Lower bounds from smaller clusters, for charges (+4, −2, +1, −3) of masses (∞, 10, 1.5, 1)

Four point charges move in continuous three-dimensional space, with H = Σ pᵢ²/2mᵢ + Σᵢ<ⱼ qᵢqⱼ/rᵢⱼ and ħ = 1. Particles 1 to 4 have charges +4, −2, +1, −3 and masses ∞, 10, 1.5, 1. E is the bottom of the spectrum. Labels such as 12 name groups of particles. Bound E by splitting H.

Bounds are rounded outwards (lower ones down, upper ones up). Gaps, and percentages of them, come from the printed numbers.

If H is split into pieces, E is at least the sum of their ground energies. An attraction −g/r with kinetic energy νk²/2, where the momentum k is conjugate to the separation, has the ground energy −g²/(2ν). An isolated pair has ν = 1/mᵢ + 1/mⱼ:
attracting pairs | g | ν | energy alone
12 | 8 | 0.1 | −320
14 | 12 | 1 | −72
23 | 2 | 23/30 | −60/23
34 | 3 | 5/3 | −2.7

Drop the repulsions (13, 24) and divide each particle's kinetic energy equally among its attractions. Rounded down, the pairs get ν₁₂ = 0.05; ν₁₄ = 0.5; ν₂₃ = 0.3833; ν₃₄ = 5/6, so E ≥ −½[64/0.05 + 144/0.5 + 4/0.3833 + 9/(5/6)] ≥ −794.7. Better, particle 2 gives all to 12; 3 gives 0.4 to 23 and 0.6 to 34; 4 gives all to 14. Then ν₁₂ = 0.1; ν₁₄ = 1; ν₂₃ = 4/15; ν₃₄ = 0.4, and E ≥ −½[64/0.1 + 144/1 + 4/(4/15) + 9/0.4] ≥ −410.8.

Any combination Σcₙpₙ with cⱼ − cᵢ = 1 (and c₁ = 0) is conjugate to the separation of i and j. A semidefinite program picks
k₁₂ = p₂ + 0.02p₃, ν₁₂ = 0.0997
k₁₄ = 0.08p₃ + p₄, ν₁₄ = 0.977
k₂₃ = −0.01p₂ + 0.99p₃ + 0.02p₄, ν₂₃ = 0.32
k₃₄ = −0.8p₃ + 0.2p₄, ν₃₄ = 0.529
To three decimals, Σνk² is 0.1p₂² + 0.658p₃² + 0.998p₄² − 0.002p₂·p₃, and twice the kinetic energy is 0.1p₂² + 0.667p₃² + p₄². Unrounded, the latter minus the former is positive semidefinite. So E ≥ −½[64/0.0997 + 144/0.977 + 4/0.32 + 9/0.529] ≥ −409.5.

A triple can also keep part of a repulsion. Each takes a positive part of the kinetic form, which fixes its three ν (rounded here, with their shares of the isolated values; the rest of each is spent in triples that lack that pair). Its energy is at least inf (hφ)/φ for its Hamiltonian h and any φ > 0 (Barta). Here log φ is a polynomial of 255 terms in compactified distances, and Bernstein expansions verify the infimum. With optimized shares:
124: potential −6.72/r₁₂ − 9.72/r₁₄ + 6/r₂₄, with ν₁₂ = 0.08397 (84%), ν₁₄ = 0.63589 (64%), ν₂₄ = 0.71609 (65%). Its pair 12 alone would have −268.9, and the triple is above −282.48.
123: potential −1.28/r₁₂ − 2/r₂₃ + 1.96/r₁₃, with ν₁₂ = 0.01603 (16%), ν₂₃ = 0.03913 (5.1%), ν₁₃ = 0.02070 (3.1%). Its pair 23 alone would have −51.11, and the triple is above −51.56.
134: potential −2.28/r₁₄ − 3/r₃₄ + 2.04/r₁₃, with ν₁₄ = 0.3639 (36%), ν₃₄ = 1.2128 (73%), ν₁₃ = 0.6266 (94%). Its pair 14 alone would have −7.14, and the triple is above −7.84.
No attraction goes to 234. So E ≥ −282.48 − 51.56 − 7.84 ≥ −341.9.

From above, 200 correlated Gaussians give E ≤ −339.1, in ball arithmetic. Relative to that energy:
pieces | E ≥ | gap | seconds
pairs, equal shares | −794.7 | 134% | –
pairs, tuned shares | −410.8 | 21% | –
pairs, mixed momenta | −409.5 | 21% | 0.03
triples | −341.9 | 0.83% | 54
Thus −341.9 ≤ E ≤ −339.1, from the row for triples. Triples close 96% of the gap that pairs leave.

The rest is uncertified. The triples' own trial energies add up to −339.2, so up to about 96% of their gap comes from bounding them, and the rest from the splitting. With the repulsions dropped, the best triples would give about −407. In the Gaussian state the repulsion is 4.84 (13) and 36.7 (24), or 59% of the pairs' gap of 70.4. Each triple's mean in that state exceeds its bound. The last column is the loss, relative to |E|, of the best splitting without that triple and its copies.
triple | mean | excess, over all copies | loss without it
124 | −280.26 | 2.22 | 16%
123 | −51.13 | 0.43 | 0.66%
134 | −7.76 | 0.08 | 1.3%

The relaxations' optimal ⟨1/r⟩, beside the Gaussian state's:
pairs | coupling | pairs' optimum | triples' optimum | Gaussians
12 | −8 | 80.2 | 80 | 79.9
13 | +4 | dropped | 1.3 | 1.21
14 | −12 | 12.3 | 6.2 | 6.23
23 | −2 | 6.25 | 1.3 | 1.21
24 | +6 | dropped | 6.1 | 6.12
34 | −3 | 5.67 | 1.3 | 1.23